Exactly solvable pieces for the spin-1/2 Heisenberg model on the J₁–J₂–J₃ square lattice, J = (1, 1/2, 1/2)

Spins 1/2 sit on the infinite J₁–J₂–J₃ square lattice. Its 2D cell has one site (A), and A(1,0) is A shifted by (1,0) cells. Each cell's six bonds form three symmetry classes:
class 1, J₁ = 1: A–A(1,0), A–A(0,1) (first neighbours, making a connected net)
class 2, J₂ = 1/2: A–A(1,1), A–A(1,−1) (second neighbours, making separate nets)
class 3, J₃ = 1/2: A–A(2,0), A–A(0,2) (third neighbours, making separate nets)
H = Σ J Sᵢ·Sⱼ counts each bond once, with ħ = 1. Bound the ground-state energy per site, e.

Decimal bounds are rounded outwards (lower ones down, upper ones up). Gaps and percentages come from the printed numbers.

Let cₖ be the mean of ⟨S·S⟩ over class k. The classes have 2, 2 and 2 bonds per site, so e = 2c₁ + c₂ + c₃. An operator inequality on a small piece, averaged over its symmetry copies, constrains c₁, c₂ and c₃ in any state. Minimizing e under such constraints gives a lower bound. A piece's sites are numbered as listed, and a sum of spins shares its letter with its quantum number.

Single bonds allow −3/4 ≤ c₁, c₂, c₃ ≤ 1/4, so e ≥ −3, with the optimum c = (−3/4, −3/4, −3/4).

Stars.
(a) On the eight-arm star {A, A(1,0), A(−1,0), A(0,1), A(0,−1), A(2,0), A(−2,0), A(0,2), A(0,−2)}, K = S₂+…+S₉ and T = S₁+K give S₁·K = (1/2)T(T+1) − (1/2)K(K+1) − 3/8, with minimum −5/2 at (K, T) = (4, 7/2) (next −2 at (3, 5/2), then −3/2 at (2, 3/2)). Its bonds 1–2, 1–3, 1–4, 1–5 (class 1) and 1–6, 1–7, 1–8, 1–9 (class 3) give 4c₁ + 4c₃ ≥ −5/2, which the last optimum's −6 violates.
(b) The eight-arm star {A, A(1,0), A(−1,0), A(0,1), A(0,−1), A(1,1), A(1,−1), A(−1,1), A(−1,−1)} has the levels of (a). Its bonds 1–2, 1–3, 1–4, 1–5 (class 1) and 1–6, 1–7, 1–8, 1–9 (class 2) give 4c₁ + 4c₂ ≥ −5/2, which the last optimum's −6 violates.
By (a) and (b), e = (1/4)(4c₁ + 4c₃) + (1/4)(4c₁ + 4c₂) ≥ −5/8 − 5/8 = −5/4, now at c = (−3/8, −1/4, −1/4).

Simplices.
(c) On the triangle {A, A(1,0), A(−1,0)}, T = S₁+S₂+S₃ gives S₁·S₂ + S₁·S₃ + S₂·S₃ = (1/2)T(T+1) − 9/8, with minimum −3/4 at T = 1/2 (next 3/4 at 3/2). Its bonds 1–2, 1–3 (class 1) and 2–3 (class 3) give 2c₁ + c₃ ≥ −3/4, which the last optimum's −1 violates.
(d) On the 5-site simplex {A, A(1,0), A(−1,0), A(0,1), A(0,−1)}, T = S₁+…+S₅ gives (the sum of all pairs' products among S₁, S₂, S₃, S₄, S₅) = (1/2)T(T+1) − 15/8, with minimum −3/2 at T = 1/2 (next 0 at 3/2, then 5/2 at 5/2). Its bonds 1–2, 1–3, 1–4, 1–5 (class 1), 2–4, 2–5, 3–4, 3–5 (class 2) and 2–3, 4–5 (class 3) give 4c₁ + 4c₂ + 2c₃ ≥ −3/2, which the last optimum's −3 violates.
By (c) and (d), e = (1/2)(2c₁ + c₃) + (1/4)(4c₁ + 4c₂ + 2c₃) ≥ −3/8 − 3/8 = −3/4, now at c = (−3/8, 0, 0).

Complete multipartite pieces gain nothing, as c = (−1/3, 0, −1/12) has the same energy and satisfies the earlier ones and all 23 inequalities kept for these pieces, which aren't listed here.

Pieces with weighted inner bonds.
(e) On the 6-site piece {A, A(1,0), A(2,0), A(−1,0), A(0,1), A(0,−1)}, K = S₁+S₂, L = S₄+S₅+S₆, M = S₃+L and T = K+M give 3K·M + 2(S₄·S₅ + S₄·S₆ + S₅·S₆) + 6S₁·S₂ = (3/2)T(T+1) − (3/2)M(M+1) + L(L+1) + (3/2)K(K+1) − 27/4, with minimum −6 at (K, L, M, T) = (0, 1/2, 0, 0), (0, 1/2, 1, 1), (1, 1/2, 1, 0) and (1, 3/2, 2, 1) (next −3). Its five class-1, four class-2 and three class-3 bonds, counted with their weights, give 18c₁ + 10c₂ + 8c₃ ≥ −6, which the last optimum's −20/3 violates.
(f) On the four-triangle windmill {A, A(1,0), A(2,0), A(−1,0), A(−2,0), A(0,1), A(0,2), A(0,−1), A(0,−2)}, K = S₂+S₃, L = S₄+S₅, M = S₆+S₇, N = S₈+S₉, P = K+L+M+N and T = S₁+P give 2S₁·P + S₈·S₉ + S₆·S₇ + S₄·S₅ + S₂·S₃ = T(T+1) − P(P+1) + (1/2)N(N+1) + (1/2)M(M+1) + (1/2)L(L+1) + (1/2)K(K+1) − 15/4, with minimum −4 at (K, L, M, N, P, T) = (0, 0, 0, 1, 1, 1/2), (0, 0, 1, 1, 2, 3/2), (0, 1, 1, 1, 3, 5/2) and (1, 1, 1, 1, 4, 7/2) (next −3), up to swapping like groups of sites. Its eight class-1 and four class-3 bonds, counted with their weights, give 12c₁ + 8c₃ ≥ −4, which the last optimum's −14/3 violates.
By (d), (e) and (f), e = (1/14)(4c₁ + 4c₂ + 2c₃) + (1/14)(18c₁ + 10c₂ + 8c₃) + (1/28)(12c₁ + 8c₃) ≥ −3/28 − 3/7 − 1/7 = −19/28, now at c = (−3/14, −1/14, −5/28).

Trial states give upper bounds.
Point the spins in a plane, and turn them by 110° and 110° per cell along the two axes. Then c₁ = (1/4)cos 110°, c₂ = (1/8)cos 0° + (1/8)cos 140° and c₃ = (1/4)cos 140°, so e ≤ −0.3332.
Or isolate the tetrahedron {A, A(1,1), A(1,0), A(0,1)}, repeated by (2,0) and (0,2). Rotation-averaged ground states make all other bonds vanish. On {A, A(1,1), A(1,0), A(0,1)}, K = S₁+S₂, L = S₃+S₄ and T = K+L give K·L + (1/2)S₃·S₄ + (1/2)S₁·S₂ = (1/2)T(T+1) − (1/4)L(L+1) − (1/4)K(K+1) − 3/4, with minimum −7/4 at (K, L, T) = (1, 1, 0). So e ≤ (−7/4)/4 = −7/16 = −0.4375.

Each row keeps the pieces above it, except in the last column. Gaps run from the exact fractions above to the −7/16 of the product of pieces, relative to its magnitude.
pieces added | inequalities kept for these pieces (the strongest for each left side) | e ≥ | gap | e ≥ from these and single bonds
single bonds | 6 | −3.0000 | 586% | −3.0000
stars | 22 | −1.2500 | 186% | −1.2500
simplices | 5 | −0.7500 | 71% | −0.7500
complete multipartite pieces | 23 | −0.7500 | 71% | −1.0000
pieces with weighted inner bonds | 406 | −0.6786 | 55% | −0.6862
The last column also rests on:
  4c₁ + 2c₂ + 2c₃ ≥ −2, from equal weights on the square pyramid {A(1,0), A, A(1,1), A(2,0), A(1,−1)}
  10c₁ + 17c₂ + 9c₃ ≥ −6, from weights 6 (1–2), 3 (1–3, 1–4, 1–5, 1–6, 2–3, 2–4, 2–5, 2–6) and 2 (4–5, 4–6, 5–6) on the 6-site piece {A, A(1,1), A(−1,1), A(1,0), A(2,0), A(1,−1)}
  for complete multipartite pieces, e = (1/2)(4c₁ + 2c₂ + 2c₃) ≥ −1
  for pieces with weighted inner bonds, e = (12/137)(18c₁ + 10c₂ + 8c₃) + (1/137)(10c₁ + 17c₂ + 9c₃) + (4/137)(12c₁ + 8c₃) ≥ −72/137 − 6/137 − 16/137 = −94/137
Of the inequalities kept in all rows together, 448 aren't printed above, as no bound in the table needs them.

So −0.6786 ≤ e ≤ −0.4375. The product of pieces, with c = (−1/4, 1/16, 0), leaves slack 3/4 in (d), 17/8 in (e) and 1 in (f). Multiplied by 1/14, 1/14 and 1/28, that is 22%, 63% and 15% of the gap of 27/112. With e ≤ −7/16, single bonds and the lettered inequalities force c₁ ≥ −0.500; c₂ ≥ −0.313.

Varying J₂ alone also uses:
  8c₁ + 2c₃ ≥ −5/2, from weights 2 (1–2, 1–3, 1–4, 1–5) and 1 (2–3, 4–5) on the bow tie {A, A(1,0), A(−1,0), A(0,1), A(0,−1)}
  8c₂ + 2c₃ ≥ −5/2, from weights 2 (1–2, 1–3, 1–4, 1–5) and 1 (2–3, 4–5) on the bow tie {A, A(1,1), A(−1,1), A(1,−1), A(−1,−1)}
  16c₁ + 4c₂ + 2c₃ ≥ −9/2, from weights 4 (1–2, 1–3, 1–4, 1–5) and 1 (2–3, 2–4, 2–5, 3–4, 3–5, 4–5) on the 5-site simplex {A, A(1,0), A(−1,0), A(0,1), A(0,−1)}
  12c₁ + 8c₂ ≥ −4, from weights 2 (1–2, 1–3, 1–4, 1–5, 1–6, 1–7, 1–8, 1–9) and 1 (2–3, 4–5, 6–7, 8–9) on the four-triangle windmill {A, A(1,0), A(1,1), A(−1,0), A(−1,−1), A(0,1), A(−1,1), A(0,−1), A(1,−1)}
The bound is then a broken line:
J₂ | optimal c | e ≥
0 to 1/13 | (−3/10, 1/10, −1/20) | −13/20 + (1/5)J₂
1/13 to 5/12 | (−27/106, −5/106, −25/212) | −133/212 − (5/53)J₂
5/12 to 1 | (−3/14, −1/14, −5/28) | −17/28 − (1/7)J₂
1 to 2 | (−1/10, −7/20, 3/20) | −1/20 − (7/10)J₂